Frustrating spins 3/2 on a 7-site fragment of the face-centred cubic lattice

All 7 sites have spin s = 3/2. H = Σ J Sᵢ·Sⱼ over 12 bonds:
J = 1 on 1–3, 1–5, 2–5, 3–4, 4–5, 5–6, 5–7
J = x on 1–2, 1–4, 2–4, 2–6, 6–7
As x rises from 0, bound the first point x* at which the ground state's total spin changes.

Bounds are rounded outwards (lower ones down, upper ones up), and the intercepts and slopes of the states' lines are rounded up. Percentages come from the printed bounds.

Write H = A + xB. For x ≤ 0, Lieb–Mattis applies to the sublattices {1,2,4,6,7} and {3,5}, of spins 5×3/2 = 15/2 and 2×3/2 = 3, so S = 9/2. Let E be the lowest energy with S = 9/2, and F that of the other 10 sectors. Certified diagonalization (0.2 s) gives, at x = 0:
S | multiplets | energy ≥ | slope ⟨B⟩ ≤
1/2 | 210 | −12.648 | −2.398
3/2 | 364 | −14.037 | −1.552
5/2 | 426 | −15.473 | 1.566
7/2 | 400 | −16.931 | 5.679
9/2 | 315 | −18.401 | 10.915
11/2 | 210 | −16.063 | 10.813
13/2 | 119 | −12.840 | 10.932
15/2 | 56 | −8.586 | 11.218
The 3 sectors left out have energy ≥ −1.579.

Split B into solvable pieces, with S(…) summing spins:
  0.5 S(1,2,4)² ≥ 0.5×(1/2)×(3/2) = 0.375
  S₆·S(2,7) ≥ −(3/2)×(3 + 1) = −6
Subtract the squares' s(s+1) terms, 1.5×3.75 = 5.625. So B ≥ 0.375 − 6 − 5.625 = −11.25. By Weyl, F ≥ −16.931 − 11.25x while E's state at x = 0 gives E ≤ −18.4 + 10.915x, so x* ≥ 1.469/22.165 ≥ 0.0662.

E and F are concave, so they lie above their chords and below their states' lines ⟨A⟩ + x⟨B⟩. The spin holds while one of E's lines is under F's chords, and has changed once one of F's lines is under E's chords. A coarse scan first finds the spin changed at x = 0.5, so start there.
x = 0.5: E ≥ −13.282 with line −17.305 + 8.048x, and F ≥ −16.026 (S = 3/2) with line −13.757 − 4.537x.
  −18.4 + 10.915x minus F's chord is −1.469 at 0 and 3.0835 at 0.5, so x* ≥ 0.5×1.469/4.5525 ≥ 0.16.
  −13.757 − 4.537x minus E's chord is 4.644 at 0 and −2.7435 at 0.5, so x* ≤ 0.5×4.644/7.3875 ≤ 0.32.
x = 0.2: E ≥ −16.239 with line −18.37 + 10.658x, and F ≥ −15.941 (S = 7/2) with line −16.851 + 4.554x.
  [0, 0.2] is safe: at worst, at 0.2, −16.238 < −15.941.
  −18.37 + 10.658x minus F's chord is −0.2974 at 0.2 and 2.985 at 0.5, so x* ≥ 0.2 + 0.3×0.2974/3.2824 ≥ 0.227.
  −16.851 + 4.554x minus E's chord is 0.2988 at 0.2 and −1.292 at 0.5, so x* ≤ 0.2 + 0.3×0.2988/1.5908 ≤ 0.257.
x = 0.27: E ≥ −15.4988 with line −18.3251 + 10.4683x, and F ≥ −15.6287 (S = 7/2) with line −16.8023 + 4.3474x.
  −18.3251 + 10.4683x minus F's chord is −0.29044 at 0.2 and 0.130041 at 0.27, so x* ≥ 0.2 + 0.07×0.29044/0.420481 ≥ 0.2483.
  −16.8023 + 4.3474x minus E's chord is 0.30618 at 0.2 and −0.129702 at 0.27, so x* ≤ 0.2 + 0.07×0.30618/0.435882 ≤ 0.2492.
x = 0.249: E ≥ −15.7193 with line −18.3423 + 10.5347x, and F ≥ −15.7206 (S = 7/2) with line −16.8193 + 4.4126x.
  −18.3423 + 10.5347x minus F's chord is −0.29436 at 0.2 and 0.0014403 at 0.249, so x* ≥ 0.2 + 0.049×0.29436/0.2958003 ≥ 0.2487.
  −16.8193 + 4.4126x minus E's chord is 0.30222 at 0.2 and −0.0012626 at 0.249, so x* ≤ 0.2 + 0.049×0.30222/0.3034826 ≤ 0.2488.

So 0.2487 ≤ x* ≤ 0.2488. The width is 0.040% of the lower end, and Weyl's bound reached 27% of that end. To first order in x, S = 7/2 would cross at (−16.931 + 18.401)/(10.915 − 5.679) ≈ 0.281. Classical spins start to cant near 0.240. Further diagonalization finds a ground state with S = 7/2 at x = 0.25; S = 3/2 at x = 0.5; S = 1/2 at x = 1, 1.5 and 2; S = 3/2 at x = 3; S = 1/2 at x = 5 and 10.